Rydberg blockade on a 21-site patch of the triangular lattice, at detuning Δ = 0

21 atoms sit on a triangular grid of spacing 1 (dots are empty):
 1   2   3   4   .
   5   6   7   8
 9  10  11  12  13
  14  15  16  17
 .  18  19  20   .
   .  21   .   .
A radius of 1.3 blockades 46 pairs. No such pair may be doubly excited. In units of half the Rabi frequency, H = −Σ σˣᵢ − Δk on the allowed configurations, where k counts excited atoms and Δ = 0. Bound the lowest energy E₀.

Bounds, including those on Hψ/ψ, ⟨k⟩ and the cliques' levels, are rounded outwards (lower ones down, upper ones up). Widths come from the printed bounds.

Keeping the blockade only inside the cliques {1,2,5}, {3,4,7}, {6}, {8,12,13}, {9,10,14}, {11,15}, {16,17,20}, {18,19,21} enlarges the space, which can only lower the energy. Each clique is then a superatom whose drive grows as √size, with lowest level −√3 > −1.733, −√2 > −1.415 and −√1 = −1, so E₀ ≥ −6×1.733 − 1.415 − 1 = −12.813.

Off-diagonal elements are ≤ 0, so E₀ ≥ min Hψ/ψ for any ψ > 0 (Barta). The N(k) configurations with k excitations leave at most F(k) atoms free to be excited. Take ψ = 0.62ᵏ. Then Hψ/ψ (last column) is lowest for an excited set that leaves the most free:
k | N | such a set | its free atoms | F | −k/0.62 − 0.62F ≥
0 | 1 | {} | {1…21} | 21 | −13.02
1 | 21 | {1} | {3,4,6…21} | 18 | −12.78
2 | 164 | {1,9} | {3,4,6,7,8,11,12,13,15…21} | 15 | −12.53
3 | 605 | {1,9,21} | {3,4,6,7,8,11,12,13,15,16,17,20} | 12 | −12.28
4 | 1109 | {1,4,6,9} | {12,13,15…21} | 9 | −12.04
5 | 983 | {1,9,15,20,21} | {3,4,6,7,8,12,13} | 7 | −12.41
6 | 384 | {1,4,6,9,15,21} | {12,13,17,20} | 4 | −12.16
7 | 55 | {1,4,6,9,15,20,21} | {12,13} | 2 | −12.54
8 | 2 | {1,4,6,9,12,15,20,21} | {} | 0 | −12.91
So this ψ gives E₀ ≥ −13.02. From above, ψ = 0.55ᵏ weights the rows by N×0.3025ᵏ ≈ 1, 6.35, 15.0, 16.7, 9.29, 2.49, 0.294, 0.0127, 0.000140. The unrounded weights give ⟨k⟩ ≥ 2.696, so E₀ ≤ −(2/0.55)⟨k⟩ ≤ −9.80.

Now let ψ be any function of k. Barta gives E₀ ≥ −12.29 if every ratio r(k) = ψ(k+1)/ψ(k) has F(k)r(k) ≤ 12.29 − k/r(k−1). Rounding each down:
  r(0) = 12.29/21 → 0.5852
  r(1) = (12.29 − 1/0.5852)/18 → 0.5878
  r(2) = (12.29 − 2/0.5878)/15 → 0.5924
  r(3) = (12.29 − 3/0.5924)/12 → 0.6021
  r(4) = (12.29 − 4/0.6021)/9 → 0.6273
  r(5) = (12.29 − 5/0.6273)/7 → 0.617
  r(6) = (12.29 − 6/0.617)/4 → 0.6413
  r(7) = (12.29 − 7/0.6413)/2 → 0.6873
and finally 12.29 − 8/0.6873 ≈ 0.65 ≥ 0. This is a tridiagonal eigenproblem with squared off-diagonals (k+1)F(k) = 21, 36, 45, 48, 45, 42, 28, 16. Rayleigh's upper bound replaces F(k) by its mean (k+1)N(k+1)/N(k), giving 21, 2²×164/21 ≈ 31.2, 3²×605/164 ≈ 33.2, 4²×1109/605 ≈ 29.3, 5²×983/1109 ≈ 22.2, 6²×384/983 ≈ 14.1, 7²×55/384 ≈ 7.02, 8²×2/55 ≈ 2.33.

Barta's and Rayleigh's bounds, each optimized separately, with parameters counted after symmetry and widths relative to the 10.109 that driving provably gains:
  ψ(k), from the two tridiagonal eigenvalues (8 parameters): [−12.2879, −9.8368], 24%
  a factor per excited atom (21 parameters, 0.1 s): [−12.2202, −10.0644], 21%
  × a function of k (28 parameters, 0.4 s): [−11.2211, −10.0730], 11%
  × a factor per free atom (47 parameters, 1 s): [−10.3442, −10.1059], 2.4%
  × pair factors at distance 2 in the blockade graph (102 parameters, 9 s): [−10.2406, −10.1073], 1.3%
  eigenvector (all 3324 configurations): [−10.1091, −10.1090]

Eigenvectors also give E₀ ≥ −9.4247 at Δ = −0.25 and −10.8729 at 0.25. By concavity in Δ, the ground state's ⟨k⟩ lies between 4(10.109 − 9.4247) = 2.7372 and 4(10.8729 − 10.109) = 3.0556.